A one-dimensional cluster ABC with contact forces

The real line holds one particle A of mass 1, one particle B of mass 5 and one particle C of mass 1. H = Σpᵢ²/2mᵢ + Σgᵢⱼδ(xᵢ − xⱼ) over three pairs (ħ = 1), where g(AB) = −3, g(AC) = 0 and g(BC) = −4. Is ABC stable, and where is the bottom E of its spectrum?

Decimal bounds, including those on the margin of stability, are rounded outwards (lower ones down, upper ones up). Percentages come from the printed bounds.

A pair of reduced mass μ has the cusp exp(−κ|x|), with κ = −μg: κ(AB) = 3 × 5/6 = 5/2, κ(AC) = 0 × 1/2 = 0 and κ(BC) = 4 × 5/6 = 10/3. So AB is bound at −½ × 5/2 × 3 = −15/4 and BC is bound at −½ × 10/3 × 4 = −20/3.

Hall–Post: the internal kinetic energy is the sum of the pairs' relative ones with weights (mᵢ + mⱼ)/7, and each weight divides that pair's energy. That gives E ≥ −(15/4)/(6/7) − (20/3)/(6/7) = −875/72 ≥ −12.1528.

Barta: E is at least the least Hψ/ψ of any positive ψ. The product ψ of the three cusps cancels every δ, and decays in each gap at the rate a = Σκ of the pairs spanning it. With vᵢ = −∂ᵢ ln ψ/mᵢ, the three orderings up to reflection have
ordering | a | v | Hψ/ψ = −Σ½mv² | probability
ABC | 5/2, 10/3 | −5/2, −1/6, 10/3 | −25/8 − 5/72 − 50/9 = −35/4 | 1/2
ACB | 5/2, 35/6 | −5/2, −10/3, 7/6 | −25/8 − 50/9 − 245/72 = −145/12 | 2/7
BAC | 35/6, 10/3 | −7/6, 5/2, 10/3 | −245/72 − 25/8 − 50/9 = −145/12 | 3/14
The least value, in ACB and BAC, proves E ≥ −145/12 ≥ −12.0834. The probabilities go as 1/Πa, and averaging gives E ≤ −125/12 ≤ −10.4166.

The v need not be a gradient. Squaring ∂ᵢ + mᵢvᵢ proves E ≥ −max Σ½mv² whenever the separation speeds of two neighbours, before and after their exchange, add up to at least −2g: 6 for AB, 0 for AC and 8 for BC. The optimum rounds to this, with v reversed and negated in mirror images.
ordering | v | Σ½mv²
ABC | −2.75, −0.18, 3.64 | 10.48705
ACB | −2.33, −3.09, 1.09 | 10.45875
BAC | −1.09, 2.34, 3.1 | 10.51305
In ABC, for instance, AB has 2.57 + 3.43 = 6 with BAC and BC has 3.82 + 4.18 = 8 with ACB. Hence E ≥ −10.51305.

For an upper bound, let the rate in a gap depend freely on the two groups that it separates: a = 2.6 for A–BC, 5.7 for B–AC and 3.4 for C–AB.
ordering | probability | v | Σ½mv² | contacts Σga
ABC | 0.4872 | −2.6, −0.16, 3.4 | 9.224 | −7.8 − 13.6 = −21.4
ACB | 0.2906 | −2.6, −3.1, 1.14 | 11.43 | −22.8
BAC | 0.2222 | −1.14, 2.3, 3.4 | 11.67 | −17.1
The unrounded entries give E ≤ −10.4406, and sums of 3, 8 and 24 such functions give −10.4480, −10.4564 and −10.4580 (0.35 s).

Against E ≤ −10.4580, relative gaps are 16% for Hall–Post, 16% for Barta and 0.25% for the unrounded v, whose bound is −10.4844 (4 ms). Uncertified, the optimum's multipliers (and the trial state) give probability 0.460 (0.475) to ABC, 0.308 (0.299) to ACB and 0.232 (0.226) to BAC, while ⟨δ⟩ is 2.53 (2.52) for AB, 1.44 (1.49) for AC and 3.35 (3.34) for BC.

Thresholds are −20/3 for A + BC, −15/4 for C + AB and 0 for B + AC. So ABC is stable, by at least 3.7913 and at most 3.8178, against A + BC.